An infinite buckled honeycomb sheet of BeS, with a cell of 6.3 bohr and model ions

The sheet has two axes of 6.3 bohr at 120°, and each cell holds Be at (1/3, 2/3, 0.6) and S at (2/3, 1/3, −0.6), given as two fractions of those axes and a height z in bohr. The atoms are clamped model ions, with Z = 2, r_c = 1 for Be, and Z = 6, r_c = 0.8 for S. They repel as point charges, and attract an electron by −Z[erf(2r/r_c + 2) + erf(2r/r_c − 2)]/2r. Electrons, N = 8 per cell, move in all of three-dimensional space with kinetic energy p²/2 and repulsion 1/r (atomic units). Bound the ground-state energy per cell, e, in the limit of large periodic supercells. Then do the same for a second geometry (checkerboard sheet), with N = 8. That sheet has two perpendicular axes of 5.6 bohr, and each cell holds Be at (0, 0, 0) and S at (1/2, 1/2, 0), given as two fractions of those axes and a height z in bohr.

Bounds are rounded outwards (lower ones down, upper ones up). Gaps, percentages and bounds on energy differences come from the printed numbers.

From below. Replace the repulsion by erf(r/s)/r with s = 1.5, which is smaller and has a positive Fourier transform. Its energy then lies above its tangent at any reference charge (Onsager). Neutralize each ion by Gaussian clouds ∝ exp(−r²/w²), with the charges Be 2 (w = 2.3); S 6 (w = 1.6). The electrons become independent, and a cloud of charge q adds q erf(r/√(w² + s²))/r to its ion's potential, which makes it short-ranged:

r | 0.4 | 0.9 | 2 | 3 | 4
Be | 0.59 | −0.070 | −0.30 | −0.082 | −0.020
S | 1.9 | −1.3 | −0.59 | −0.11 | −0.015

The constants per cell are −N/(s√π) = −3.009 for the electrons' self-energy, −8.112 for the clouds', and 0.878 from the leftover repulsions Σqq′ erfc(d/√(w² + w′² + s²))/d between sites at distance d. They come from these pairs, at unrounded d:

pair | d | number per cell | energy
Be–S | 3.830 | 3 | 0.830
Be–Be | 6.300 | 3 | 0.025
S–S | 6.300 | 3 | 0.018
Be–S | 7.373 | 3 | 0.005
others | – | – | 0.0001

Neumann walls can only lower the levels, so cut space at a centred slab of thickness 13. Outside it the potential exceeds −0.00085, so nothing there lies below the Fermi level, −0.132. Each screened ion's potential is negative from the walls on, so adding its mirror images lowers the potential inside and makes it periodic. Those bands are certified with 1639 cosine and plane waves, where a Schur complement for the others costs 0.0032, and on 100 k-points, where concavity in k costs 0.018. With both allowances they sum to at least −2.666, and the occupied ones, with all but the farthest waves' part of that complement, are:

band | near k = 0 | sampled range | electrons | energy
1 | −0.707 | −0.707 to −0.659 | 2 | −1.353
2 | −0.222 | −0.333 to −0.215 | 2 | −0.571
3 | −0.132 | −0.261 to −0.132 | 2 | −0.403
4 | −0.132 | −0.175 to −0.132 | 2 | −0.321
The energies total −2.648. Concavity, the farthest waves and rounding take off another 0.018.

From above. Take Bloch orbitals that vanish on the walls (1542 waves, periodic parts frozen around each of 36 k-points). Confining the electric field to the slab can only raise its energy (Thomson), which bounds the electrostatics by an Ewald sum over mirror images, whose cores only repel. The freezing damps exchange at separation r by no more than a factor 1 − (r/18)², and what lies beyond is negative and dropped.

trial state | kinetic | ions and Hartree ≤ | exchange ≤ | e ≤ | time
unpolarized | 4.043 | −12.130 | −2.427 | −10.51 | 24 s

The lower bound depends on the clouds as follows, each with its own s. The sums list the three constants in the order above, and gaps are relative to the trial state's exchange energy.

clouds | s | constants + bands | e ≥ | gap to −10.51, over 2.427 | time
points (w = 0) | 2.2 | −2.052 − 10.258 + 0.131 − 2.129 | −14.31 | 157% | 14 s
Be 2 (w = 2.3); S 6 (w = 1.6) | 1.5 | −3.009 − 8.112 + 0.878 − 2.666 | −12.91 | 99% | 28 s

At fixed clouds, s trades two losses, measured here in the best trial state: the dropped repulsion erfc(r/s)/r, mirror images included, and the energy of the density's fluctuations about its mean.

s | dropped repulsion | fluctuations | constants + bands | e ≥
0.68 | 0.217 | 4.40 | −6.638 − 9.276 + 0.585 − 0.570 | −15.90
1 | 0.475 | 2.44 | −4.514 − 8.873 + 0.670 − 0.996 | −13.72
1.5 | 1.07 | 1.21 | −3.009 − 8.112 + 0.878 − 2.666 | −12.91
1.9 | 1.69 | 0.774 | −2.376 − 7.473 + 1.119 − 4.509 | −13.24
2.2 | 2.22 | 0.580 | −2.052 − 7.010 + 1.350 − 6.001 | −13.72

The walls can also be moved in. The spreads are the electrons' uncertified rms z.

slab | potential outside ≥ | e ≥ (Neumann) | spread | e ≤ (Dirichlet) | spread
8 | −0.059 | −12.97 | 1.39 | −10.43 | 1.31
11 | −0.0051 | −12.92 | 1.36 | −10.50 | 1.40
13 | −0.00085 | −12.91 | 1.35 | −10.51 | 1.42

So −12.91 ≤ e ≤ −10.51, a gap of 0.300 per electron. Per cell it is 99% of the trial exchange energy and 23% of the upper bound's size. Narrowing the slab to 8 costs 0.06 below and 0.08 above. At s = 1.5 the two losses make up 44.6% and 50.4% of the gap, and the band sum's allowances 0.9%, which leaves 4.1% for the rest.

The second sheet. With s = 1.4 and the clouds Be 2 (w = 2.3); S 6 (w = 1.6), the pair terms include 0.894 from 4 Be–S at 3.960, 0.036 from 2 Be–Be at 5.600, 0.038 from 2 S–S at 5.600 and 0.002 from 2 Be–Be at 7.920. In a slab of 12, the floor outside is −0.00064 and the bands fill to −0.0523:

band | parity | near k = 0 | sampled range | electrons | energy
1 | even in z | −0.685 | −0.685 to −0.579 | 2 | −1.268
2 | even in z | −0.105 | −0.347 to −0.105 | 2 | −0.544
3 | even in z | −0.100 | −0.280 to −0.052 | 2 | −0.292
4 | odd in z | −0.193 | −0.193 to −0.066 | 2 | −0.263
The energies total −2.367. Concavity, the farthest waves and rounding take off another 0.026.

trial state | kinetic | ions and Hartree ≤ | exchange ≤ | e ≤ | time
unpolarized | 4.187 | −12.179 | −2.440 | −10.43 | 3 s

clouds | s | constants + bands | e ≥ | gap to −10.43, over 2.440 | time
points (w = 0) | 2.2 | −2.052 − 10.258 + 0.137 − 2.220 | −14.40 | 163% | 0.8 s
Be 2 (w = 2.3); S 6 (w = 1.6) | 1.4 | −3.224 − 8.271 + 0.971 − 2.393 | −12.92 | 102% | 0.8 s

s | dropped repulsion | fluctuations | constants + bands | e ≥
0.63 | 0.195 | 4.89 | −7.164 − 9.328 + 0.655 − 0.577 | −16.42
0.98 | 0.482 | 2.52 | −4.606 − 8.901 + 0.764 − 1.055 | −13.80
1.4 | 0.999 | 1.38 | −3.224 − 8.271 + 0.971 − 2.393 | −12.92
1.8 | 1.65 | 0.869 | −2.508 − 7.632 + 1.255 − 4.289 | −13.18
2.1 | 2.22 | 0.647 | −2.149 − 7.162 + 1.531 − 5.868 | −13.65

slab | potential outside ≥ | e ≥ (Neumann) | spread | e ≤ (Dirichlet) | spread
7 | −0.075 | −13.02 | some at the floor | −10.28 | 1.17
10 | −0.0048 | −12.93 | 1.30 | −10.42 | 1.29
12 | −0.00064 | −12.92 | 1.29 | −10.43 | 1.31

So −12.92 ≤ e ≤ −10.43, a gap of 0.311 per electron. Per formula unit, the second energy minus the first lies between −2.41 and 2.48, though the upper bounds alone differ by 0.08.